Lower bounds from smaller clusters, for an exciton on a neutral donor with hole mass 1 and electron mass 1.25

Four point charges move in continuous three-dimensional space, with H = Σ pᵢ²/2mᵢ + Σᵢ<ⱼ qᵢqⱼ/rᵢⱼ and ħ = 1. Particles 1 to 4 have charges +1, −1, −1, +1 and masses ∞, 1.25, 1.25, 1. E is the bottom of the spectrum, with identical particles symmetric in space. Labels such as 12 name groups of particles. Bound E by splitting H.

Bounds are rounded outwards (lower ones down, upper ones up). Gaps, and percentages of them, come from the printed numbers.

If H is split into pieces, E is at least the sum of their ground energies. An attraction −g/r with kinetic energy νk²/2, where the momentum k is conjugate to the separation, has the ground energy −g²/(2ν). An isolated pair has ν = 1/mᵢ + 1/mⱼ:
attracting pairs | g | ν | energy alone
12, 13 | 1 | 0.8 | −0.625
24, 34 | 1 | 1.8 | −5/18

Drop the repulsions (14, 23) and divide each particle's kinetic energy equally among its attractions. Rounded down, the pairs get ν₁₂ = ν₁₃ = 0.4; ν₂₄ = ν₃₄ = 0.9, so E ≥ −½[2 × 1/0.4 + 2 × 1/0.9] ≥ −3.6112. Better, particle 2 gives 0.81 to 12 and 0.19 to 24; 3 gives 0.81 to 13 and 0.19 to 34; 4 gives 0.5 to 24 and 0.5 to 34. Then ν₁₂ = ν₁₃ = 0.648; ν₂₄ = ν₃₄ = 0.652, and E ≥ −½[2 × 1/0.648 + 2 × 1/0.652] ≥ −3.0770.

Any combination Σcₙpₙ with cⱼ − cᵢ = 1 (and c₁ = 0) is conjugate to the separation of i and j. A semidefinite program picks
k₁₂ = p₂ + 0.043p₃ + 0.239p₄, ν₁₂ = 0.678
k₁₃ = 0.043p₂ + p₃ + 0.239p₄, ν₁₃ = 0.678
k₂₄ = −0.331p₂ + 0.085p₃ + 0.669p₄, ν₂₄ = 1.028
k₃₄ = 0.085p₂ − 0.331p₃ + 0.669p₄, ν₃₄ = 1.028
To three decimals, Σνk² is 0.799p₂² + 0.799p₃² + 0.998p₄² + 0.001p₂·p₃, and twice the kinetic energy is 0.8p₂² + 0.8p₃² + p₄². Unrounded, the latter minus the former is positive semidefinite. So E ≥ −½[2 × 1/0.678 + 2 × 1/1.028] ≥ −2.4477.

A triple can also keep part of a repulsion. Each takes a positive part of the kinetic form, which fixes its three ν (rounded here, with their shares of the isolated values; the rest of each is spent in triples that lack that pair). Its energy is at least inf (hφ)/φ for its Hamiltonian h and any φ > 0 (Barta). Here log φ is a polynomial of 255 terms in compactified distances, and Bernstein expansions verify the infimum. With optimized shares:
123: potential −0.64/r₁₂ − 0.64/r₁₃ + 0.69/r₂₃, with ν₁₂ = 0.4450 (56%), ν₁₃ = 0.4450 (56%), ν₂₃ = 0.7119 (44%). Its pair 12 alone would have −0.4602, and the triple is above −0.46632.
124 (and likewise 134): potential −0.36/r₁₂ − 0.63/r₂₄ + 0.5/r₁₄, with ν₁₂ = 0.3422 (43%), ν₂₄ = 0.8371 (47%), ν₁₄ = 0.1513 (15%). Its pair 24 alone would have −0.2371, and the triple is above −0.23867.
234: potential −0.37/r₂₄ − 0.37/r₃₄ + 0.31/r₂₃, with ν₂₄ = 0.6598 (37%), ν₃₄ = 0.6598 (37%), ν₂₃ = 0.0134 (0.84%). Its pair 24 alone would have −0.1037, and the triple is above −0.13822.
So E ≥ −0.46632 − 2 × 0.23867 − 0.13822 ≥ −1.0819.

Alternatively, keep all six forces. At each distance R of its nuclei, a hydrogen molecule's electrons lie above the clamped curve W(R), which includes 1/R and is bounded below separately. Let −ε(s) be the resulting lower bound on the nuclear motion sk²/2 + W, so that ε(0) = 1.1746. Let 2 and 3 play the molecule's electrons, with an inverse mass of at least a = 0.8, and keep only the relative motion of 1 and 4, whose inverse masses, rounded down, add up to ν = 1. Scaling gives s = ν/a ≥ 1.2, and E ≥ −ε/a = −1.0118/0.8 ≥ −1.2648. The value ε = 1.0118 isn't set by the well, but is all that is proved about W beyond R = 170.

From above, 200 correlated Gaussians give E ≤ −0.9488, in ball arithmetic. Relative to that energy:
pieces | E ≥ | gap | seconds
pairs, equal shares | −3.6112 | 281% | –
pairs, tuned shares | −3.0770 | 224% | –
pairs, mixed momenta | −2.4477 | 158% | 0.02
triples | −1.0819 | 14% | 63
one hydrogen molecule | −1.2648 | 33% | –
Thus −1.0819 ≤ E ≤ −0.9488, from the row for triples. Triples close 91% of the gap that pairs leave.

The rest is uncertified. The triples' own trial energies add up to −1.0735, so up to about 6.3% of their gap comes from bounding them, and the rest from the splitting. With the repulsions dropped, the best triples would give about −2.37. In the Gaussian state the repulsion is 0.400 (14) and 0.450 (23), or 57% of the pairs' gap of 1.4989. Each triple's mean in that state exceeds its bound. The last column is the loss, relative to |E|, of the best splitting without that triple and its copies.
triple | mean | excess, over all copies | loss without it
123 | −0.43498 | 0.03134 | 32%
124 (×2) | −0.20855 | 0.06024 | 58%
234 | −0.09676 | 0.04146 | 13%

The relaxations' optimal ⟨1/r⟩, beside the Gaussian state's:
pairs | coupling | pairs' optimum | triples' optimum | Gaussians
12, 13 | −1 | 1.47 | 0.89 | 0.903
14 | +1 | dropped | 0.34 | 0.400
23 | +1 | dropped | 0.32 | 0.450
24, 34 | −1 | 0.973 | 0.51 | 0.471